Saturation field of competing exchange on the doubly decorated triangular lattice, J = (−2, 1)

Spins 1/2 sit on the infinite triangular lattice with two extra sites in a row on every bond. Its 2D cell has seven sites (A, B1 to B6), and B2(−1,0) is B2 shifted by (−1,0) cells. Each cell's nine bonds form two symmetry classes:
class 1, J₁ = −2: A–B1, A–B2, A–B3, A–B4, A–B5, A–B6 (making six-arm stars)
class 2, J₂ = 1: B1–B2(−1,0), B3–B5(0,1), B4–B6(−1,1) (making dimers)
H = Σ J Sᵢ·Sⱼ − h Σ Sᶻᵢ counts each bond once, with ħ = 1. Bound h*, the least h at which the fully polarized state is a ground state.

Bounds are rounded outwards (lower ones down, upper ones up). Gaps come from the printed bounds.

Let p₁, p₂ average the singlet projector Π = 1/4 − S·S by class, and n average ν = 1/2 − Sᶻ. A cell's energy exceeds the polarized state's by 12p₁ − 3p₂ + 7hn. Since 0 ≤ Πᵢⱼ ≤ νᵢ + νⱼ, and the antiferromagnetic couplings sum to 0 at A and 1 at B1, h* ≤ 1.

Give a magnon, or one flipped spin, the amplitudes u = 5, 3, 3, 7, 7, 7, 7 on A, B1, B2, B3, B4, B5, B6, changing sign with each step along the second axis. A bond's Π is then (Δu)²/2, and by class Σ(Δu)² is 6 × 2² = 24 and 2 × 14² = 392. So h* ≥ (−2 × 24 + 392)/(2 × 239) = 172/239 > 0.719.

This optimized state lies below the polarized one for h under its entry, by interval arithmetic.
state | h* ≥
one magnon, with Bloch phases (120°, −120°) per cell | 0.761
A search for compact bound states of two, three or four magnons found none that beats one magnon.

Spread the coefficients of 12p₁ − 3p₂ + 7hn over a cluster to make an operator W, perhaps with added terms whose weights cancel over equivalent places. If W ≥ 0, then summing its symmetry copies shows that no state lies below the polarized one, so h* ≤ h. Here are three of 31 clusters tried with tuned weights, each the best trade-off of bound and simplicity in its size range:
I, B1 with its two neighbours: B1, A, B2(−1,0)
II, a class-2 bond with its two neighbours and two further sites: B1, B2(−1,0), A, A(−1,0), B2, B1(−1,0)
III, a 9-site ring: A, B1, B2(−1,0), A(−1,0), B6(−1,0), B4(0,−1), A(0,−1), B3(0,−1), B5
The table has the best h at which a search by Newton's method certified each, to 0.001, with the number of free weights in brackets.
cluster | sites | equal weights | tuned weights | added pair terms | added three-site terms | gap relative to 0.761 | seconds
I | 3 | 0.888 | 0.874 (1) | none free | not run | 15% | 0.2
II | 6 | 1.479 | 0.874 (2) | 0.874 (4) | 0.874 (5) | 15% | 1
III | 9 | 0.762 | none free | none free | none free | 0.13% | 0.3

At h = 0.77, number the sites of III from 1 to 9 and share out these weights evenly:
Π, class 1, total 12: 12 over 1–2, 1–9, 3–4, 4–5, 6–7, 7–8
Π, class 2, total −3: −3 over 2–3, 5–6, 8–9
ν, A sites, total 0.77: 0.77 over 1, 4, 7
ν, B sites, total 4.62: 4.62 over 2, 3, 5, 6, 8, 9
With 1 to 6 flipped spins, W's lowest levels are 0.0070, 0.072, 0.14, 0.46, 0.93, 1.6, and no other sector of flipped spins goes below the least of them. Interval Cholesky factorization proves W ≥ 0.0070 outside the polarized state, where it vanishes, so h* ≤ 0.77. The table's 0.762 comes from a separate certificate at that h, with equal weights.

The best upper bound is the table's entry for III with equal weights, whose certificate isn't printed. So 0.761 ≤ h* ≤ 0.762. The two sides are only 0.001 apart.